Closed walks for free fermions on a graph of seven sites and nine bonds

Each site has one fermion mode, and the number of particles is free. Enclose the lowest eigenvalue E₀ of
  (a) H = (−2c₁†c₂ + c₁†c₃ − c₂†c₄ + c₂†c₅ + c₃†c₅ + c₃†c₆ − c₄†c₆ + c₅†c₇ − 2c₆†c₇ + h.c.) + 2c₁†c₁ + c₂†c₂ + c₃†c₃ + 2c₄†c₄ + c₅†c₅ + c₆†c₆ + 2c₇†c₇
  (b) H = (c₁†c₂ − c₁†c₃ + c₂†c₄ + c₂†c₅ − c₃†c₅ + c₃†c₆ + c₄†c₆ − c₅†c₇ + c₆†c₇ + h.c.) + 2c₁†c₁ + c₂†c₂ + c₃†c₃ + 2c₄†c₄ + c₅†c₅ + c₆†c₆ + 2c₇†c₇
  (c) H = (−c₁†c₂ − c₁†c₃ − c₂†c₄ − c₂†c₅ − c₃†c₅ − c₃†c₆ − c₄†c₆ − c₅†c₇ − c₆†c₇ + h.c.) + c₁†c₁ + c₂†c₂ + 2c₄†c₄ + c₆†c₆ + c₇†c₇

Bounds, including intermediate ones, are rounded outwards (lower ones down, upper ones up). Percentages come from the rounded numbers as printed.

(a) Let T be the one-particle matrix. Filling its negative levels gives E₀ = (tr T − S)/2, with S = tr |T|. S is bounded through the traces of powers of T, which are sums over closed walks. Here tr T = 10. Applied to each site's unit vector, T, T² and T³ give
  site 1 (and 7, in another order): (2, −2, 1, 0, 0, 0, 0), (9, −6, 3, 2, −1, 1, 0), (33, −27, 12, 9, −4, 2, −3)
  site 2 (and 6): (−2, 1, 0, −1, 1, 0, 0), (−6, 7, −1, −3, 2, 1, 1), (−27, 24, −4, −14, 9, 1, 2)
  site 3 (and 5): (1, 0, 1, 0, 1, 1, 0), (3, −1, 4, −1, 2, 2, −1), (12, −4, 11, −3, 4, 9, −4)
  site 4: (0, −1, 0, 2, 0, −1, 0), (2, −3, −1, 6, −1, −3, 2), (9, −14, −3, 18, −3, −14, 9)
Their squared norms add up to tr T² = 2·9 + 2·7 + 2·4 + 6 = 46, tr T⁴ = 2·132 + 2·101 + 2·36 + 64 = 602 and tr T⁶ = 2·2072 + 2·1603 + 2·403 + 896 = 9052. By Hölder's inequality, √((tr T²)³/tr T⁴) ≤ S ≤ √(n tr T²) for n sites. That is √(46³/602) ≤ S ≤ √(7·46), or 12.7156 ≤ S ≤ 17.9444.

By the rows' sums of absolute values, every level has a size x between 0 and 5. Sum over the levels a polynomial that is nonnegative there, and whose only odd power is x:
  (x − 2)²(5 − x)(x + 9) = −x⁴ + 57x² − 196x + 180, so S ≤ (−602 + 57·46 + 180·7)/196 = 820/49 ≤ 16.7347
  (x² − 5x + 5)²(x² + 10x + 30) = x⁶ − 35x⁴ + 575x² − 1250x + 750, so S ≤ (9052 − 35·602 + 575·46 + 750·7)/1250 = 15.7456
Finally, E₀ = (10 − S)/2.

Hence −2.8728 ≤ E₀ ≤ −1.3578, a gap of 24% of the upper bound's depth below the spectrum's mean (at 5). Numerically (uncertified) E₀ ≈ −2.5398, so the upper bound has 78% of the slack.

(b) Here tr T = 10. Applied to each site's unit vector, T, T² and T³ give
  site 1 (and 7): (2, 1, −1, 0, 0, 0, 0), (6, 3, −3, 1, 2, −1, 0), (18, 12, −12, 4, 8, −3, −3)
  site 2 (and 6): (1, 1, 0, 1, 1, 0, 0), (3, 4, −2, 3, 2, 1, −1), (12, 12, −6, 11, 9, 1, −3)
  site 3 (and 5): (−1, 0, 1, 0, −1, 1, 0), (−3, −2, 4, 1, −2, 2, 2), (−12, −6, 11, 2, −10, 9, 8)
  site 4: (0, 1, 0, 2, 0, 1, 0), (1, 3, 1, 6, 1, 3, 1), (4, 11, 2, 18, 2, 11, 4)
So tr T² = 2·6 + 2·4 + 2·4 + 6 = 34, tr T⁴ = 2·60 + 2·44 + 2·42 + 58 = 350 and tr T⁶ = 2·710 + 2·536 + 2·550 + 606 = 4198. By Hölder's inequality, √(34³/350) ≤ S ≤ √(7·34), or 10.5970 ≤ S ≤ 15.4273.

Now x ≤ 4:
  (2x − 3)²(4 − x)(x + 7) = −4x⁴ + 139x² − 363x + 252, so S ≤ (−4·350 + 139·34 + 252·7)/363 = 5090/363 ≤ 14.0221
  (x² − 5x + 5)²(x² + 10x + 30) = x⁶ − 35x⁴ + 575x² − 1250x + 750, so S ≤ (4198 − 35·350 + 575·34 + 750·7)/1250 = 13.3984
  x(2x − 5)²(4 − x)(36x² + 324x + 845) = −144x⁶ + 4504x⁴ − 56325x² + 84500x, so S ≥ (144·4198 − 4504·350 + 56325·34)/84500 ≥ 11.1616
Finally, E₀ = (10 − S)/2.

Hence −1.6992 ≤ E₀ ≤ −0.5808, a gap of 20% of the upper bound's depth below the spectrum's mean (at 5). Numerically E₀ ≈ −1.3989, so the upper bound has 73% of the slack.

(c) Here tr T = 6. Applied to each site's unit vector, T, T² and T³ give
  site 1 (and 7): (1, −1, −1, 0, 0, 0, 0), (3, −2, −1, 1, 2, 1, 0), (6, −8, −6, 3, 3, 1, −3)
  site 2 (and 6): (−1, 1, 0, −1, −1, 0, 0), (−2, 4, 2, −3, −1, 1, 1), (−8, 10, 2, −11, −7, 1, 1)
  site 3 (and 5): (−1, 0, 0, 0, −1, −1, 0), (−1, 2, 3, 1, 0, −1, 2), (−6, 2, 2, 1, −7, −7, 3)
  site 4: (0, −1, 0, 2, 0, −1, 0), (1, −3, 1, 6, 1, −3, 1), (3, −11, 1, 18, 1, −11, 3)
So tr T² = 2·3 + 2·4 + 2·3 + 6 = 26, tr T⁴ = 2·20 + 2·36 + 2·20 + 58 = 210 and tr T⁶ = 2·164 + 2·340 + 2·152 + 586 = 1898. By Hölder's inequality, √(26³/210) ≤ S ≤ √(7·26), or 9.1485 ≤ S ≤ 13.4908.

Now x ≤ 4:
  (2x − 3)²(4 − x)(x + 7) = −4x⁴ + 139x² − 363x + 252, so S ≤ (−4·210 + 139·26 + 252·7)/363 = 4538/363 ≤ 12.5014
  (x² − 4x + 3)²(x² + 8x + 19) = x⁶ − 23x⁴ + 235x² − 384x + 171, so S ≤ (1898 − 23·210 + 235·26 + 171·7)/384 = 4375/384 ≤ 11.3933
  x(2x − 5)²(4 − x)(36x² + 324x + 845) = −144x⁶ + 4504x⁴ − 56325x² + 84500x, so S ≥ (144·1898 − 4504·210 + 56325·26)/84500 ≥ 9.3718
Finally, E₀ = (6 − S)/2.

Hence −2.6967 ≤ E₀ ≤ −1.6859, a gap of 22% of the upper bound's depth below the spectrum's mean (at 3). Numerically E₀ ≈ −2.0918, so the lower bound has 60% of the slack.